The saturation field of the ionic Hubbard model on the square lattice of plaquettes

Spin-½ electrons move on an infinite two-dimensional lattice with sites A, B, C and D in each cell. Each cell's bonds, with the far end's cell offset in brackets, are of two types:
  α (in plaquettes): A–B, A–C, B–D, C–D, with t = 1
  β (between plaquettes): B–A(1,0), D–C(1,0), C–A(0,1), D–B(0,1), with t = 0.8
Each site has four bonds.

  H = −Σ_bonds t T_ij + Σ_sites [(U/2) q_i² + ε q_i],

with T_ij = Σ_σ (c†_iσ c_jσ + h.c.) and q_i = n_i − 1. Here U = 1; ε = 2 on A and D; ε = −2 on B and C. There is n = 1 electron per site. A field adds −ω times the total Sᶻ. What is the least ω = ω_c at which the state with all spins up is a ground state?

Bounds are rounded outwards (lower ones down, upper ones up), and Lanczos's values of Δ up. Percentages come from the printed bounds.

A lower bound on ω_c. The polarized state cannot hop, and is an eigenstate of H with energy 0 per site. If one flipped spin changes H by Δ, a dilute gas of them wins for ω < −Δ. Apply S⁻_A − S⁻_B − S⁻_C + S⁻_D, summed over the cells R with phase exp(ik·R) at k = (0, 0). Lanczos's recursion from this state has the diagonal elements 0, 1, 1, 1, 1 and squared couplings 13.12, 33048/1025, ≈6.0497, ≈36.245. Numbers marked ≈ are rounded from exact fractions, which the later steps use. Two vectors give Δ = 0.5 − √(0.25 + 13.12) ≤ −3.1565, and further ones −5.8982, −6.1936 and −6.6812.
A larger basis has every configuration, up to translation, that H reaches in a few steps from a flip within one site. With 100 of them, the lowest Δ is about −6.442 at k = (0, 0), −6.256 at (0, π/2), −5.829 at (0, π), −6.274 at (π/3, π/3), −5.804 at (2π/3, 2π/3), −5.652 at (π, π/2) and −5.253 at (π, π). At k = (0, 0) the proved bounds are:
steps | configurations | ω_c is at least
1 | 20 | 4.6515
2 | 52 | 5.8997
3 | 100 | 6.4420
4 | 164 | 6.7167
6 | 340 | 6.9666
9 | 724 | 7.1034
10 | 884 | 7.1264
The flip can also fall apart. A hole at k = (0, 0) changes H by at most −3.6182, and a distant down electron at k = (0, 0) by at most −3.6182, so ω_c ≥ 7.2364, which is better.

An upper bound. Spread the terms of one cell of H − ωSᶻ − μ Σ q_i over equivalent places in a cluster operator h, or in several (I, II, …). The whole is then a positive sum of symmetric copies of these, so if all spins up is lowest in each, it is an exact ground state. The table has the least ω for which this was proved, with each type of term's total shared equally and with the shares optimized. In equal sharing, each of several clusters counts once for every symmetric copy that it has per cell. The equivalent sites are A ~ D and B ~ C. Sites are named by position, so B10 is site B of cell (1,0).
row | sites | bonds | equal weights | optimized | excess over 7.2364 | seconds
(a) | A00 B00; B00 A10 | 1α; 1β | 8.363 | 7.639 | 5.6% | <0.1
(b) | B00 D00 A10 | 1α 1β | 7.521 | 7.476 | 3.3% | <0.1
(c) | B00 D00 A10 C10 | 2α 2β | 7.446 | 7.446 | 2.9% | <0.1
(d) | A00 B00 D00 A10 | 2α 1β | 7.603 | 7.407 | 2.4% | 0.1
(e) | A00 B00 C00 D00 A01 | 4α 1β | 8.887 | 7.393 | 2.2% | 0.3
(f) | B00 C00 D00 B01 C10 | 2α 2β | 7.411 | 7.369 | 1.8% | 0.2
(g) | A00 B00 C00 D00 A01 B01 | 5α 2β | 7.920 | 7.379 | 2.0% | 1
(h) | A00 B00 C00 D00 B01 C10 | 4α 2β | 8.028 | 7.359 | 1.7% | 0.8
(i) | A00 B00 C00 D00 A01 B01 C01 | 6α 2β | 8.536 | 7.353 | 1.6% | 4
(j) | A00 B00 C00 D00 A01 B01 C10 | 5α 3β | 8.004 | 7.351 | 1.6% | 3

Row (a), with sites numbered from 1 as listed, has bonds α 12 in I and β 12 in II. At ω = 7.64 and μ = 0, take
  h on I = −4 T_12 + 0.556 q_1² + 0.556 q_2² + 2.222 q_1 − 2.222 q_2 − 8.489 Sᶻ_1 − 8.489 Sᶻ_2.
  h on II = −3.2 T_12 + 0.444 q_2² + 0.444 q_1² + 1.778 q_2 − 1.778 q_1 − 6.791 Sᶻ_2 − 6.791 Sᶻ_1.
All spins up has −8.489 and −6.791. With Sᶻ lower by ½, 1, 3/2, … the lowest levels exceed that by about 0.22, 0.002, 8.71, 16.98 on I; 0.18, 0.0004, 6.97, 13.58 on II. So ω_c ≤ 7.64. The table's 7.639 has a separate certificate, not shown, with less rounded coefficients.

Row (b) has bonds α 12, β 13. At ω = 7.48 and μ = −0.119, take
  h = −4 T_12 − 3.2 T_13 + 0.535 q_2² + 0.465 q_3² + q_1² + 2.334 q_2 + 1.904 q_3 − 3.762 q_1 − 8.355 Sᶻ_2 − 6.605 Sᶻ_3 − 14.96 Sᶻ_1.
All spins up has −14.96. The levels exceed that by about 0.003, 0.006, 1.89, 7.17, 17.37, 29.92. So ω_c ≤ 7.48. The table's 7.476 has a separate certificate.

Row (d) has bonds α 12 23, β 24. At ω = 7.41 and μ = −0.085, take
  h = −4(T_12 + T_23)/2 − 3.2 T_24 + 0.604(q_1² + q_3²)/2 + 0.396 q_4² + q_2² + 2.349(q_1 + q_3)/2 + 1.821 q_4 − 3.83 q_2 − 8.136(Sᶻ_1 + Sᶻ_3)/2 − 6.684 Sᶻ_4 − 14.82 Sᶻ_2.
All spins up has −14.82. The levels exceed that by about 0.001, 0.003, 1.06, 2.51, 5.43, 9.21, 17.74, 29.64. So ω_c ≤ 7.41. The table's 7.407 has a separate certificate.

Row (f) has bonds α 13 23, β 34 35. At ω = 7.37 and μ = 0.066, take
  h = −4(T_13 + T_23)/2 − 3.2(T_34 + T_35)/2 + q_3² + 0.533(q_1² + q_2²)/2 + 0.467(q_4² + q_5²)/2 + 3.868 q_3 − 2.283(q_1 + q_2)/2 − 1.849(q_4 + q_5)/2 − 14.74 Sᶻ_3 − 8.236(Sᶻ_1 + Sᶻ_2)/2 − 6.504(Sᶻ_4 + Sᶻ_5)/2.
All spins up has −14.74. The levels exceed that by about 0.0004, 0.001, 0.86, 1.84, 2.95, 5.27, 7.85, 10.80, 18.03, 29.48. So ω_c ≤ 7.37. The table's 7.369 has a separate certificate.

Row (j) is best, and equal weights reach only 7.411. Result: 7.2364 ≤ ω_c ≤ 7.351. So no larger complex can lie more than 0.1146 per flip below the best of the trial states. The upper bound comes from row (j), by a separate certificate that is not shown.